Three lower bounds compared for a well between two plateaus

(a) A particle on the line has H = −d²/dx² + V with V = 12 tanh⁴x − 4 tanh²x − 4 tanh x (ħ²/2m = 1). E₀ is its lowest energy. Bound E₀ by a solvable potential, by a factorization and by Temple's inequality.
(b) As in (a), with V = 60 tanh⁴x − 4 tanh²x − 4 tanh x.

Bounds are rounded outwards (lower ones down, upper ones up). Gaps, percentages and ratios of misses come from the rounded numbers as printed.

(a) Put t = tanh x ∈ (−1, 1), so that t′ = 1 − t² and V = 12t⁴ − 4t² − 4t, which tends to 12 on the left and 4 on the right.

The Rosen–Morse potential V₀ = 6t² − 4t has levels eₙ = 6 − (2 − n)² − 4/(2 − n)² while 2 − n > √2, and a continuum from 2. Since
  V − V₀ + 25/12 = 12t⁴ − 10t² + 25/12 = 12(t² − 5/12)² ≥ 0
min–max gives E₀ ≥ 1 − 25/12 = −13/12.

For real W(x), integrating ‖ψ′ + Wψ‖² by parts gives H = A†A + U, with A = d/dx + W and U = V + W′ − W². As A†A ≥ 0, E₀ ≥ inf U, and a number lies under U if the difference can be written with no negative term. With W = kt³ + bt² + a, U = −k²t⁶ − 2bkt⁵ + (−b² − 3k + 12)t⁴ − (2ak + 2b)t³ + (−2ab + 3k − 4)t² + (2b − 4)t − a², and inf U is largest near a = −0.592, b = 2.06 and k = 0.618. For W = 2t³/5 + 11t²/5 − 3/5,
  W′ = −6t⁴/5 − 22t³/5 + 6t²/5 + 22t/5 and W² = 4t⁶/25 + 44t⁵/25 + 121t⁴/25 − 12t³/25 − 66t²/25 + 9/25
  U = −4t⁶/25 − 44t⁵/25 + 149t⁴/25 − 98t³/25 − 4t²/25 + 2t/5 − 9/25
  U + 17/40 = (t + 1/6)²[(t − 2/3)²[(1 − t)(4t/25 + 52/25) + 178/225] + (88/75)(t − 7/12)²] + (13t/1350 + 673/36450) ≥ 0
so E₀ ≥ −17/40 > −0.43.

Let E₁ be the bottom of the rest of the spectrum. The Rosen–Morse potential V₀ = 12t² − 4t has levels eₙ = 12 − (3 − n)² − 4/(3 − n)² while 3 − n > √2, and a continuum from 8. Since
  V − V₀ + 16/3 = 12t⁴ − 16t² + 16/3 = 12(t² − 2/3)² ≥ 0
min–max gives E₁ ≥ 7 − 16/3 = 5/3. If E₁ ≥ ρ, then (H − E₀)(H − ρ) ≥ 0, so a state of mean energy η < ρ and variance σ² gives Temple's bounds η − σ²/(ρ − η) ≤ E₀ ≤ η.

For ψ = φ = e^(3x/2) sech³x, (H − 3/4)ψ = (12t⁴ − 16t² + 5t)φ. Averaging over the normalized φ², (n + 6)⟨tⁿ⁺¹⟩ = n⟨tⁿ⁻¹⟩ + 3⟨tⁿ⟩, so ⟨t⟩ = 1/2, ⟨t²⟩ = 5/14, ⟨t³⟩ = 29/112, ⟨t⁴⟩ = 23/112, ⟨t⁵⟩ = 37/224, ⟨t⁶⟩ = 31/224 and ⟨t⁸⟩ = 13/128. Then
  (ψ, (H − 3/4)ψ) = ⟨12t⁴ − 16t² + 5t⟩ = 69/28 − 40/7 + 5/2 = −3/4
  ‖(H − 3/4)ψ‖² = ⟨144t⁸ − 384t⁶ + 120t⁵ + 256t⁴ − 160t³ + 25t²⟩ = 117/8 − 372/7 + 555/28 + 368/7 − 290/7 + 125/14 = 11/8
so η = 3/4 − 3/4 = 0 and σ² = 11/8 − (3/4)² = 13/16. Thus E₀ ≥ −(13/16)/(5/3) = −39/80 > −0.49.

So −0.43 ≤ E₀ ≤ 0.00, a gap of 19% of the zero-point energy (2.24). Numerically (uncertified) E₀ ≈ −0.075. On the same scale the lower bounds −1.09, −0.43 and −0.49 miss it by 45%, 16% and 19%, and the upper by 3.3%. Here the factorization comes 0.415/0.355 ≈ 1.2 times closer than Temple's inequality.

(b) Put t = tanh x ∈ (−1, 1), so that t′ = 1 − t² and V = 60t⁴ − 4t² − 4t, which tends to 60 on the left and 52 on the right.

The Rosen–Morse potential V₀ = 63t²/4 − 7t/2 has levels eₙ = 63/4 − (7/2 − n)² − (49/16)/(7/2 − n)² while 7/2 − n > √7/2, and a continuum from 49/4. Since
  V − V₀ + 2 = 60t⁴ − 79t²/4 − t/2 + 2 = 60(t² − 1/6)² + (1/4)(t − 1)² + 1/12 ≥ 0
min–max gives E₀ ≥ 13/4 − 2 = 5/4.

With W = kt³ + bt + a, U = −k²t⁶ + (−2bk − 3k + 60)t⁴ − 2akt³ + (−b² − b + 3k − 4)t² − (2ab + 4)t + b − a², and inf U is largest near a = −0.539, b = 3.16 and k = 3.88. For W = 11t³/3 + 10t/3 − 1/2,
  W′ = −11t⁴ + 23t²/3 + 10/3 and W² = 121t⁶/9 + 220t⁴/9 − 11t³/3 + 100t²/9 − 10t/3 + 1/4
  U = −121t⁶/9 + 221t⁴/9 + 11t³/3 − 67t²/9 − 2t/3 + 37/12
  U − 227/96 = (t + 1/2)²[(t − 3/8)²[(t + 1)(605/36 − 121t/9) + 5/64] + 2(t − 253/512)² + 1623/131072] + 11t²/48 ≥ 0
so E₀ ≥ 227/96 > 2.36.

The Rosen–Morse potential V₀ = 30t² − 10t/3 has levels eₙ = 30 − (5 − n)² − (25/9)/(5 − n)² while 5 − n > √15/3, and a continuum from 80/3. Since
  V − V₀ + 11/2 = 60t⁴ − 34t² − 2t/3 + 11/2 = 60(t² − 3/10)² + 2(t − 1/6)² + 2/45 ≥ 0
min–max gives E₁ ≥ 1991/144 − 11/2 = 1199/144 > 8.

For ψ = φ = e^(x/2) sech⁵x, (H − 19/4)ψ = (60t⁴ − 34t² + t)φ. Averaging over the normalized φ², (n + 10)⟨tⁿ⁺¹⟩ = n⟨tⁿ⁻¹⟩ + ⟨tⁿ⟩, so ⟨t⟩ = 1/10, ⟨t²⟩ = 1/10, ⟨t³⟩ = 1/40, ⟨t⁴⟩ = 1/40, ⟨t⁵⟩ = 1/112, ⟨t⁶⟩ = 1/112 and ⟨t⁸⟩ = 1/256. Then
  (ψ, (H − 19/4)ψ) = ⟨60t⁴ − 34t² + t⟩ = 3/2 − 17/5 + 1/10 = −9/5
  ‖(H − 19/4)ψ‖² = ⟨3600t⁸ − 4080t⁶ + 120t⁵ + 1156t⁴ − 68t³ + t²⟩ = 225/16 − 255/7 + 15/14 + 289/10 − 17/10 + 1/10 = 3363/560
so η = 19/4 − 9/5 = 59/20 and σ² = 3363/560 − (9/5)² = 7743/2800. Thus E₀ ≥ 59/20 − (7743/2800)/(8 − 59/20) = 3397/1414 > 2.40.

So 2.40 ≤ E₀ ≤ 2.95, a gap of 14% of the zero-point energy (3.93). Numerically (uncertified) E₀ ≈ 2.851. On the same scale the lower bounds 1.25, 2.36 and 2.40 miss it by 41%, 12% and 11%, and the upper by 2.5%.